Lowest level of a quantum-well structure with 100 meV barriers

In this cross-section the outer rectangles reach to infinity. The inner columns are 8, 3 and 4 nm wide, and the inner rows, from the top, 3 and 8 nm high.

  1   [2]   3    4    5
 [6]  [7]  [8]   9   10
[11] [12] [13] [14] [15]
 16   17   18  [19]  20

Brackets mark the well material, with V = 0 and effective mass m = 0.06. Elsewhere V = 100 meV and m = 0.067. Bound the lowest level E of −∇·c∇ + V in the plane, where c = (38.1/m) meV·nm², and its binding energy below the continuum of the quantum wells. Then bound the probabilities of some well-occupied rectangles.

Bounds, including those on the binding energy and probabilities, are rounded outwards (lower ones down, upper ones up). Gaps, binding energies and the probabilities' ranges come from the printed bounds.

In meV and nm, c = 635.0 in the well and 568.7 outside. Motion along any one column or row costs at least that line's one-dimensional lowest level ε.

line | well widths | ε ≥
column 1, 6, 11, 16 | 11 nm | 23
column 2, 7, 12, 17 | unbounded | 0
column 3, 8, 13, 18 | 11 nm | 23
column 4, 9, 14, 19 | unbounded | 0
column 5, 10, 15, 20 | 8 nm | 33.8
row 1, 2, 3, 4, 5 | 8 nm | 33.8
row 6, 7, 8, 9, 10 | unbounded | 0
row 11, 12, 13, 14, 15 | unbounded | 0
row 16, 17, 18, 19, 20 | 4 nm | 62.8

The outermost lines put the continuum's edge between 23.0089 and 23.0090. With ε as the potential along the other axis, and the smaller c throughout, the adiabatic bound is E ≥ 13.1 by columns and 16.0 by rows. Hard walls around an 11 nm strip give E ≤ 635.0×π²/121 ≤ 51.8, too high to show binding.

Hersch's method gives each shared border its own number p, and adds p∫ψ² over that border to the energy on one side and −p∫ψ² on the other, which changes nothing in total. Each rectangle then separates into intervals with these Robin coefficients at their ends (c∂ψ/∂n + pψ = 0), and E is at least the lowest rectangle's level. The table gives each interval's two coefficients and its ground state, with rounded constants and coordinates measured within the rectangle, and adds up the exact levels, each rounded down.

rectangle | x ends: ground state | y ends: ground state | level ≥
1 | (open, −102): exp(0.179x) | (−184, open): exp(−0.324y) | 100 − 18.3 − 59.6 = 22.1
2 | (102, 184): cos(0.203x − 0.67) | (−54, open): exp(−0.0850y) | 26.2 − 4.6 = 21.6
3 | (−184, 170): cosh(0.328(3−x) + 1.5) | (−96, open): exp(−0.169y) | 100 − 61.1 − 16.3 = 22.6
4 | (−170, 126): cosh(0.307(4−x) + 0.91) | (−118, open): exp(−0.208y) | 100 − 53.8 − 24.5 = 21.7
5 | (−126, open): exp(−0.222x) | (−168, open): exp(−0.295y) | 100 − 28.0 − 49.7 = 22.3
6 | (open, −26): exp(0.0409x) | (−54, 184): sin(0.190(3−y) + 0.58) | −1.1 + 22.8 = 21.7
7 | (26, 70): cos(0.128x − 0.31) | (−14, 54): cos(0.134y + 0.16) | 10.3 + 11.4 = 21.7
8 | (−70, 162): sin(0.133(3−x) + 0.48) | (−42, 96): cos(0.130y + 0.47) | 11.1 + 10.7 = 21.8
9 | (−162, 78): cosh(0.304(4−x) + 0.49) | (−118, 118): exp(−0.208y) | 100 − 52.8 − 24.5 = 22.7
10 | (−78, open): exp(−0.137x) | (−192, 168): cosh(0.344(3−y) + 1.3) | 100 − 10.7 − 67.4 = 21.9
11 | (open, −14): exp(0.0220x) | (210, 54): sin(0.186y + 0.51) | −0.4 + 21.9 = 21.5
12 | (14, 38): cos(0.0970x − 0.22) | (212, 14): sin(0.158y + 0.44) | 5.9 + 15.9 = 21.8
13 | (−38, 58): cos(0.0698x + 0.71) | (170, 42): sin(0.171y + 0.57) | 3.0 + 18.6 = 21.6
14 | (−58, 80): sinh(0.0522(4−x) + 0.44) | (120, 118): cos(0.193y − 0.78) | −1.8 + 23.6 = 21.8
15 | (−80, open): exp(−0.126x) | (164, 192): cos(0.224y − 0.86) | −10.1 + 31.8 = 21.7
16 | (open, −10): exp(0.0176x) | (open, −210): exp(0.369y) | 100 − 0.2 − 77.6 = 22.2
17 | (10, 2): cos(0.0505x − 0.33) | (open, −212): exp(0.373y) | 100 + 1.4 − 79.1 = 22.3
18 | (−2, −70): cosh(0.218x − 0.016) | (open, −170): exp(0.299y) | 100 − 27.1 − 50.9 = 22.0
19 | (70, 132): cos(0.265x − 0.39) | (open, −120): exp(0.189y) | 44.5 − 22.7 = 21.8
20 | (−132, open): exp(−0.232x) | (open, −164): exp(0.288y) | 100 − 30.7 − 47.3 = 22.0

Hence E ≥ 21.5, set by rectangle 11. Subdividing tightens this. Each row below uses the optimal p on its grid for the lower bound, and Rayleigh–Ritz with piecewise biquadratic functions for the upper one. Those end in exponential tails.

parts per inner side | per open side | numbers p | lower | upper | gap/binding | time
1 | 1 | 31 | 21.77 | 24.43 | 512% | 7 ms
2 | 2 | 142 | 22.32 | 23.01 | 133% | 20 ms
4 | 4 | 604 | 22.462 | 22.520 | 11% | 50 ms
8 | 8 | 2488 | 22.4832 | 22.4903 | 1.4% | 0.2 s
16 | 17 | 10676 | 22.4878 | 22.4895 | 0.33% | 1.2 s

It binds by 0.5194 to 0.5212 meV (the table divides by the first), where the adiabatic bound allows 7.1 and the certificate 1.6.

Add a potential ±v where the ground state has probability P. As a trial state it gives E(±v) ≤ E ± vP, so with E ≤ 22.4895, Hersch's lower bounds on E(+v) and E(−v) confine P.

place | v | E(+v) ≥ | E(−v) ≥ | proved range of P | best trial state
11 | 0.5 | 22.6876 | 22.2621 | 39.6% to 45.5% | 42.6%
12 | 0.5 | 22.5604 | 22.4016 | 14.1% to 17.6% | 15.8%
6 | 1 | 22.5961 | 22.3655 | 10.6% to 12.4% | 11.6%
2 | 1 | 22.5495 | 22.4103 | 6.0% to 8.0% | 6.9%
the barrier | 2 | 22.6389 | 22.3242 | 7.4% to 8.3% | 7.9%